Spectral gap of a quantum graph with nine vertices and 14 wires

The wires are AB, AE, AH, BC, BD, BE, CF, CG, DG, DH, EI, FG, FH, GH of length 1. The Hamiltonian is −d²/dx², with ψ continuous and outgoing slopes that add up to zero at each vertex, so λ₁ = 0. Bound the gap λ₂. Which wire's length matters most?

Bounds are rounded outwards (lower ones down, upper ones up). Percentages and ratios come from the printed bounds.

Cutting EI disconnects the graph, so rearrangement compares it only with an interval of the same length 14 (Nicaise): λ₂ ≥ π²/196 ≥ 0.0503.

From above, take ψ linear on each wire, with A = 3, B = 2, C = −3, D = −2, E = 7, F = −4, G = −4, H = −2, I = 10.

wire | ℓ | ∫ψ′² | ∫ψ | ∫ψ²
AB | 1 | 1 | 5/2 | 19/3
AE | 1 | 16 | 5 | 79/3
AH | 1 | 25 | 1/2 | 7/3
BC | 1 | 25 | −1/2 | 7/3
BD | 1 | 16 | 0 | 4/3
BE | 1 | 25 | 9/2 | 67/3
CF | 1 | 1 | −7/2 | 37/3
CG | 1 | 1 | −7/2 | 37/3
DG | 1 | 4 | −3 | 28/3
DH | 1 | 0 | −2 | 4
EI | 1 | 9 | 17/2 | 73
FG | 1 | 0 | −4 | 16
FH | 1 | 4 | −3 | 28/3
GH | 1 | 4 | −3 | 28/3
all | 14 | 131 | −3/2 | 620/3

With its mean removed, λ₂ ≤ 131/(620/3 − (−3/2)²/14) = 22008/34693 ≤ 0.6344.

On all such functions, ∫ψ′² − 0.63∫ψ² has the diagonal (2.37, 3.16, 2.37, 2.37, 2.37, 2.37, 3.16, 3.16, 0.79) and the off-diagonals −1.105 for ℓ = 1. Of its pivots 2.37, 2.64, 1.91, 1.80, 0.229, 0.522, −38.4, 8.92, 0.00031, one is negative, so these functions' gap exceeds 0.63. The rest of a general ψ vanishes at the vertices, adds its energy without a cross term, and costs at least π². By Cauchy–Schwarz, 1/λ₂ ≤ 1/0.63 + 1/π², so λ₂ ≥ 0.5921. Dividing the wires into equal elements, the same two arguments give:

length | nodes | lower | upper | width/upper | time
1 | 9 | 0.592 | 0.631 | 6.2% | 3 ms
1/2 | 23 | 0.5979 | 0.6072 | 1.5% | 3 ms
1/4 | 51 | 0.5992 | 0.6016 | 0.40% | 4 ms
1/8 | 107 | 0.59952 | 0.60010 | 0.097% | 8 ms

On a wire of length ℓ, a solution of energy k² is fixed by its end values, which allows an exact count. The number of levels below k² is Σ⌊kℓ/π⌋ plus the number of negative Gaussian pivots of the vertex matrix with diagonal Σ cot kℓ and off-diagonals −1/sin kℓ.

Here every kℓ is below π, so only the pivots count.

k | pivots, A to I | count
0.77435 | 3.07, 3.42, 2.47, 2.32, 0.295, 0.669, −50.3, 11.5, 3.4×10⁻⁵ | 1
0.77436 | 3.07, 3.42, 2.47, 2.32, 0.295, 0.669, −50.4, 11.5, −1.2×10⁻⁵ | 2

The count alone gives 0.599617 ≤ λ₂ ≤ 0.599634, and its lower bound is 12 times the first one.

Shortening a wire cannot lower λ₂. Here each in turn loses a length of 1/2.

wire | trial ψ at its vertices | new λ₂ ≥ | new λ₂ ≤ | change of midpoint
AH | 3, −2 | 0.68949 | 0.68950 | +15%
BC | 2, −3 | 0.66330 | 0.66331 | +11%
BE | 2, 7 | 0.71236 | 0.71237 | +19%
AE | 3, 7 | 0.68918 | 0.68919 | +15%
BD | 2, −2 | 0.64234 | 0.64235 | +7.1%
EI | 7, 10 | 0.72512 | 0.72513 | +21%
DG | −2, −4 | 0.62252 | 0.62253 | +3.8%
FH | −4, −2 | 0.62280 | 0.62281 | +3.9%
GH | −4, −2 | 0.62022 | 0.62023 | +3.4%
AB | 3, 2 | 0.61365 | 0.61366 | +2.3%
CF | −3, −4 | 0.62128 | 0.62129 | +3.6%
CG | −3, −4 | 0.61877 | 0.61878 | +3.2%
DH | −2, −2 | 0.60600 | 0.60601 | +1.1%
FG | −4, −4 | 0.62243 | 0.62244 | +3.8%

Among these, the largest rise is 21%, for EI.